Dicke model of 20 qubits with a diamagnetic term and a direct dipole coupling

N = 20 qubits with Pauli matrices X, Y, Z couple to an untruncated mode through q = a + a† and y = ΣXᵢ/√N. In units of a's quantum,
H = a†a + 0.125ΣZᵢ + 0.25q² + 0.4qy + 0.5y².
Enclose the ground energy E over all spin sectors, and ⟨q²⟩.

Bounds are rounded outwards (lower ones down, upper ones up), and product states' energies are rounded up. Gaps come from the printed numbers.

With |A|² = A†A, a†a = |a − a†|²/4 + q²/4 − 1/2, so the commuting coordinates x = (q, y) have the potential xᵀKx/4, with K = [2, 0.8; 0.8, 2]. The qubits' splitting is Δ = 0.25. If their total spin were an oscillator (Holstein–Primakoff), the squared frequencies would be the eigenvalues of diag(1, 0.25)(K + diag(0, 0.25)), so z² − 2.5625z + 0.965 = 0 and z ≈ 0.459, 2.10. The unrounded roots estimate E as (Σ√z − 1.25)/2 − 2.5 ≈ −2.0611. A product state with ⟨X⟩ = 0, and each mode in its best Gaussian state, gives E ≤ −1.7928. Ritz's method on 1701 permutation-symmetric states about it gives E ≤ −2.0611, a gain of C ≈ 0.268.

From below, subtract |A|²/4 for one operator A on each mode and each qubit, as if the ground state were a Gaussian in x.
For a: A = (a − a†) + 1.4q + 0.38y. Its commutator leaves (1.4 − 1)/2 = 0.2.
For a qubit: A = −icY + 0.46(X − y/√20) + (0.18q + 1.43y)/√20. Its own X has the weight 0.46 + (1.43 − 0.46)/20 = 0.5085, so c = 0.25/0.5085 ≈ 0.49164 makes the commutator supply 0.125Z. In the sum over the group, Σ(X − y/√N)² = N − y² and its cross terms cancel, so the group costs 20(c² + 0.46²)/4 ≤ 2.2666.
Let W's rows be the linear forms in x that end each A. What is left of K is
K + diag(0, 0.46²) − WᵀW = [0.0076, 0.0106; 0.0106, 0.0223].
That is positive semidefinite, with the nonzero pivots 0.0076, 0.0075, so E ≥ 0.2 − 2.2666 = −2.0666.

With more digits, and with parts of W left out:
restriction | lower bound | gap/C | time
no x in the mode's A (adiabatic) | −2.753 | 2.6 | 10 ms
W diagonal | −2.262 | 0.75 | 10 ms
no q in the qubits' A | −2.073 | 0.044 | 10 ms
no y in the mode's A | −2.100 | 0.15 | 10 ms
no restriction | −2.0638 | 0.010 | 10 ms
The oscillator estimate lies inside the enclosure.

Re-optimized squares give H + 0.05q² ≥ −2.0278 and H − 0.05q² ≥ −2.1018. Subtracting E ≤ −2.0611 and dividing shows 0.666 ≤ ⟨q²⟩ ≤ 0.814 in the ground state, where a's vacuum has 1.

With one thing changed, and C taken afresh in each row:
change | product state's energy (⟨X⟩ = 0) | oscillator estimate | E | gap/C
mode–qubit couplings × 0.25 | −1.7928 | −2.0440 | [−2.0470, −2.0440] | 0.012
× 0.5 | −1.7928 | −2.0473 | [−2.0502, −2.0473] | 0.011
× 0.75 | −1.7928 | −2.0529 | [−2.0558, −2.0529] | 0.011
× 1.5 | −1.7928 | −2.0868 | [−2.0889, −2.0867] | 0.0075
× 2 | −1.7928 | −2.1306 | [−2.1323, −2.1305] | 0.0053
each N × 4 | −9.29289 | −9.56114 | [−9.56176, −9.56113] | 0.0023
each N × 20 | −49.29289 | −49.56114 | [−49.56127, −49.56113] | 5.2e-4